Weighted clusters for the spin-1 Heisenberg model on the Union Jack lattice, J = (1, 0.3)

Spins 1 sit on the infinite Union Jack lattice (the dual of the tiling 4.8²). Its 2D cell has two sites (A, B), and A(1,0) is A shifted by (1,0) cells. Each cell's six bonds form two symmetry classes:
class 1, J₁ = 1: A–A(1,0), A–A(0,1) (making a connected net)
class 2, J₂ = 0.3: A–B, A–B(1,0), A–B(0,−1), A–B(1,−1) (making a connected net)
H = Σ J Sᵢ·Sⱼ counts each bond once, with ħ = 1. Bound the ground-state energy per site, e.

Bounds are rounded outwards (lower ones down, upper ones up), and a tiny safety margin can shift even round values. Gaps and percentages come from the printed numbers.

Let c₁, c₂ be the means of ⟨S·S⟩ over each class. Then e = c₁ + 0.6 c₂. Adding angular momenta shows 4c₁ ≥ −5 on a four-arm star (A, A(1,0), A(−1,0), A(0,1), A(0,−1)) and c₁ + 2c₂ ≥ −3 on a triangle (A, B, A(0,1)). Multiplying by 0.175 and 0.3 and summing gives e ≥ −1.7750.

Any state bounds e from above. These repeat a unit along the given cell vectors, perhaps with commuting or disjoint gates on top, so that interval arithmetic can evaluate them on the infinite lattice.
optimized unit | repeated by | e ≤
four unentangled spins | (1,1) (1,−1) | −1.045 + 10⁻⁶
four spins with 12 commuting gates exp(−iθSᶻSᶻ), one a bond, in local axes | (1,1) (1,−1) | −1.1807
one 10-site and six 1-site clusters | (2,−2) (1,3) | −1.1374
one 10-site and six 1-site clusters joined by four 3-site gates | (2,−2) (1,3) | −1.1821

For Anderson's cluster bound, spread one cell's total couplings, 2 for c₁ and 1.2 for c₂, over the matching terms in a cluster, to make an operator W. Averaged over its symmetry copies, ⟨W⟩ = 2e in the ground state, so e ≥ λ/2 for its lowest eigenvalue λ. The weights can be tuned, and other terms added with weights that cancel over equivalent places, since neither changes that average. These are six of 40 clusters tried with tuned weights, each the best trade-off of bound and simplicity in its size range, except V, picked as a weaker contrast:
I, B with three of its four neighbours: B, A(−1,1), A(−1,0), A(0,1)
II, B with its four neighbours: B, A, A(−1,0), A(0,1), A(−1,1)
III, A with six of its eight neighbours: A, A(−1,0), B, B(0,−1), A(0,1), A(0,−1), A(1,0)
IV, a class-2 bond with six of its eight neighbours: A, B, A(−1,0), A(0,1), B(1,0), B(0,−1), A(1,0), A(0,−1)
V, a class-1 square with four of its 17 neighbours: A, A(1,0), A(1,1), A(0,1), B, B(2,0), B(1,1), B(1,−1)
VI, A with its eight neighbours: A, B, B(1,0), B(0,−1), B(1,−1), A(1,0), A(−1,0), A(0,1), A(0,−1)

The table has certified lower bounds on e, with the number of free weights in brackets. The gap is from a row's best bound to the best trial state's energy, relative to that energy's magnitude, 1.1821.
cluster | sites | bonds by class | equal weights | tuned weights | added pair terms | added four-site terms | gap | seconds
I | 4 | 2+3 | −1.9001 | −1.5750 (1) | −1.5650 (2) | none free | 32% | 0.2
II | 5 | 4+4 | −1.5501 | none free | none free | none free | 31% | 0.2
III | 7 | 4+6 | −1.5944 | −1.3390 (4) | −1.3156 (14) | −1.3136 (33) | 11% | 3
IV | 8 | 4+9 | −1.5880 | −1.3144 (5) | −1.3044 (18) | −1.3039 (72) | 10% | 42
V | 8 | 4+8 | −1.5445 | none free | none free | none free | 31% | 0.2
VI | 9 | 4+12 | −1.5619 | −1.3062 (1) | −1.3006 (2) | not run | 10% | 1
On VI, tuned weights close 67% of the gap from −1.5619 and added pair terms 1.5%. The 7 sites of III beat the 8 of V by 0.2309.

Number the sites of VI from 1 to 9. Each row's terms share its weight evenly.
for | terms | equal weight | mean in a ground state of that W | tuned weight
c₁ | 1–6, 1–7, 1–8, 1–9 | 2 | −1.230 | 2
c₂ | 1–2, 1–3, 1–4, 1–5 | 0.4 | 0.898 | 0.67
c₂ | 2–7, 2–8, 3–6, 3–8, 4–7, 4–9, 5–6, 5–9 | 0.8 | −1.278 | 0.53
Equal weights let c₂ be −1.278 on 2–7 but 0.898 on the equivalent 1–2. Tuning gives these two terms the weights 0.066 and 0.17, and both means become −0.193 in a mixture of the tuned W's lowest states. For total Sᶻ = 3, 4, 5, 6, 7, W's lowest levels are −2.6131, −2.6131, −2.6131, −2.5965, −2.5653, and no other sector goes below the least of them. With these rounded weights, interval Cholesky factorization proves W ≥ −2.6132, so e ≥ −1.3066. The table's −1.3062 comes from a separate certificate, with the weights tuned to seven decimals.

That optimum still tells apart operators that the lattice makes equivalent. Added terms equalize the set below.
added terms | mean beforehand | weight
(S·S)² on 1–2, 1–3, 1–4, 1–5 | 1.319 | 0.16
(S·S)² on 2–7, 2–8, 3–6, 3–8, 4–7, 4–9, 5–6, 5–9 | 1.196 | −0.16
The three earlier weights are now 2, 0.76, 0.44. With this rounding, W ≥ −2.6019, so e ≥ −1.3010, a gain of 0.0056. The table's −1.3006 comes from a separate certificate, with the weights tuned to seven decimals.

The best lower bound is the table's entry for VI with added pair terms, whose certificate isn't printed. So −1.3006 ≤ e ≤ −1.1821, which is 0.1371 to 0.2556 below the unentangled state's −1.045. Diagonalizing 12 sites with periods (2,−2) (1,2) gives an uncertified −0.8632, which the upper bound rules out for the infinite lattice.
uncertified mean | optimum of cluster VI | best trial state | difference × coefficient in e
c₁ | −1.1921 | −1.0938 | 0.0983
c₂ | −0.1807 | −0.1473 | 0.0200
The last column adds up to 0.1183, which differs from cluster VI's gap of 0.1185 owing to rounding.

Retuning cluster IV, without added terms, at other values of J₂ gives these bounds, beside its uncertified means:
J₂ | e ≥ | c₁ | c₂
−0.3 | −1.3017 | −1.20 | 0.16
−0.1 | −1.2562 | −1.24 | 0.06
0.1 | −1.2567 | −1.24 | −0.07
0.5 | −1.4358 | −1.05 | −0.39
0.7 | −1.6289 | −0.82 | −0.58
1.1 | −2.2080 | −0.15 | −0.94
Used as a trial state at another J₂, the original ground state has energy e + (2c₂)(J₂ − 0.3), which can't be below that row's bound. Since e ≤ −1.1821, J₂ = 0.7 gives c₂ ≥ (−1.6289 + 1.1821)/0.8 ≥ −0.559 and J₂ = −0.1 gives c₂ ≤ (−1.2562 + 1.1821)/(−0.8) ≤ 0.093.